The Ising ferromagnet in a field on the dual bow-tie lattice, from its Lee–Yang zeros

The infinite dual bow-tie lattice has sites A, B and C in each cell (r₁,r₂). The bonds are A–B, A–B(1,0), A–C(0,−1), B–C, B–C(−1,0) and their translates, where a bare letter means cell 0. Relative to all spins up, each bond of unlike spins has weight u = e^(−2βJ) = 3/5, and each down spin z = e^(−2βh) = 1/2. Bound p = lim (ln Z)/N per site.

Bounds, including that on the zeros' angle, are rounded outwards (lower ones down, upper ones up). Gaps come from the printed numbers.

By Lee and Yang all zeros lie at z = e^(iθ), so p is the mean of g(x) = ½ ln(1/4 + (1/2)x) over x = 2 − 2cos θ in [0, 4], and g's derivatives alternate in sign. The cluster expansion p = Σ bₖzᵏ gives cₖ = ⟨cos kθ⟩ = −k bₖ, and then ⟨x⟩ = 2 − 2c₁, ⟨x²⟩ = 6 − 8c₁ + 2c₂, and so on.

A cell has two sites of coordination 3 and one site of coordination 4, five bonds, no triangles and one four-ring. Expanding the density of down spins on Weitz's tree of self-avoiding walks gives, per cell of three sites:
3b₁ = 2u³ + u⁴, so c₁ = −117/625
3b₂ = u⁴ + 4u⁵ − 2u⁶ − 4u⁷ − (1/2)u⁸, so c₂ ≈ −0.1513
3b₃ = 10u⁶ − 24u⁸ − (16/3)u⁹ + 14u¹⁰ + 6u¹¹ + (1/3)u¹², so c₃ ≈ −0.1169
3b₄ = u⁶ + 16u⁷ + (27/2)u⁸ − 72u⁹ − 66u¹⁰ + 96u¹¹ + 94u¹² − 32u¹³ − 43u¹⁴ − 8u¹⁵ − (1/4)u¹⁶, so c₄ ≈ −0.09361
3b₅ = 6u⁷ + 19u⁸ + 44u⁹ − 134u¹⁰ − 352u¹¹ + 272u¹² + 776u¹³ − 130u¹⁴ − (3518/5)u¹⁵ − 123u¹⁶ + 220u¹⁷ + 96u¹⁸ + 10u¹⁹ + (1/5)u²⁰, so c₅ ≈ −0.04837
3b₆ = 20u⁸ + 24u⁹ + 72u¹⁰ − 160u¹¹ − (3497/3)u¹² + 120u¹³ + 3850u¹⁴ + (3088/3)u¹⁵ − 5520u¹⁶ − 2696u¹⁷ + (10516/3)u¹⁸ + 2480u¹⁹ − 582u²⁰ − (2356/3)u²¹ − 180u²² − 12u²³ − (1/6)u²⁴, so c₆ ≈ −0.01110
The next cₖ are about 0.0199, 0.0312, 0.0399, 0.0382, 0.0267, 0.0122, −0.00273, −0.0170.

For k = 0, 1, …, the moments mₖ = ⟨xᵏ⟩ begin 1, 1484/625, 2810544/390625, then about 24.0341, 84.1758, 303.052. The means of (4 − x)xᵏ begin 1016/625, 899456/390625, then about 4.74591, 11.9605, 33.6510. These means, and the rules and series below, use the unrounded cₖ.

A Gauss, Radau or Lobatto rule replaces the spectrum by a few weighted nodes with the same moments up to order K, fixing none, one or both ends of x's range as nodes. The others are the roots of a polynomial that is orthogonal under the weight which vanishes at those ends. The rule integrates a Hermite interpolant of g, whose remainder has one sign, so rules with a node at 0 give lower bounds and the others upper bounds.
K = 1: Lobatto gives (254/625) g(0) + (371/625) g(4) ≈ −0.28170 + 0.24068, so p ≥ −0.042.
   Gauss gives g(1484/625), so p ≤ 0.182.
K = 2: Radau gives 0.2164 g(0) + 0.7836 g(3.030) ≈ −0.1500 + 0.2226, so p ≥ 0.072.
   Radau gives 0.6292 g(1.416) + 0.3708 g(4) ≈ −0.013 + 0.150, so p ≤ 0.137.
K = 3: Lobatto gives 0.1271 g(0) + 0.5762 g(2.061) + 0.2967 g(4) ≈ −0.088 + 0.071 + 0.120, so p ≥ 0.103.
   Gauss, from the roots of x² − 4.4633x + 3.4026, gives 0.4432 g(0.9756) + 0.5568 g(3.488) ≈ −0.067 + 0.192, so p ≤ 0.125.
K = 4: Radau, from the roots of x² − 5.085x + 5.286, gives 0.07712 g(0) + 0.4485 g(1.457) + 0.4744 g(3.628) ≈ −0.0535 − 0.0049 + 0.1719, so p ≥ 0.1135.
   Radau, from the roots of x² − 3.52884x + 2.07900, gives 0.3354 g(0.7475) + 0.43877 g(2.7814) + 0.22583 g(4) ≈ −0.07916 + 0.10862 + 0.09157, so p ≤ 0.1211.

Gaps are relative to the last row's midpoint, p ≈ 0.119, and some odd K are skipped.
K | p ≥ | p ≤ | gap/p
5 | 0.1170 | 0.1198 | 2.4%
6 | 0.1183 | 0.1194 | 0.92%
7 | 0.11882 | 0.11922 | 0.34%
8 | 0.11901 | 0.11916 | 0.13%
10 | 0.119107 | 0.119130 | 0.019%
12 | 0.1191219 | 0.1191254 | 0.0029%
14 | 0.11912416 | 0.11912470 | 0.00045%
These rules and 14 exact moments took 3 s. Up to K = 1 the lower rules don't beat the trivial p ≥ 0. The cluster expansion begins with about 0.09360 + 0.01891 + 0.004869 + 0.001463 ≈ 0.1188. Over a range of z, K = 8 gives:
z | p ≥ | p ≤
1/10 | 0.019517 | 0.019518
1/4 | 0.052237 | 0.052239
1/2 | 0.11901 | 0.11916
3/4 | 0.2051 | 0.2085
9/10 | 0.262 | 0.275

The magnetization is M = ⟨(3/4)/(1/4 + (1/2)x)⟩. That function's derivatives have the opposite signs, so the K = 14 rules swap sides and give 0.693672 ≤ M ≤ 0.693687. The lowest node of the upper rule for p, x = 0.318, proves that zeros come within 0.572 radians of z = 1.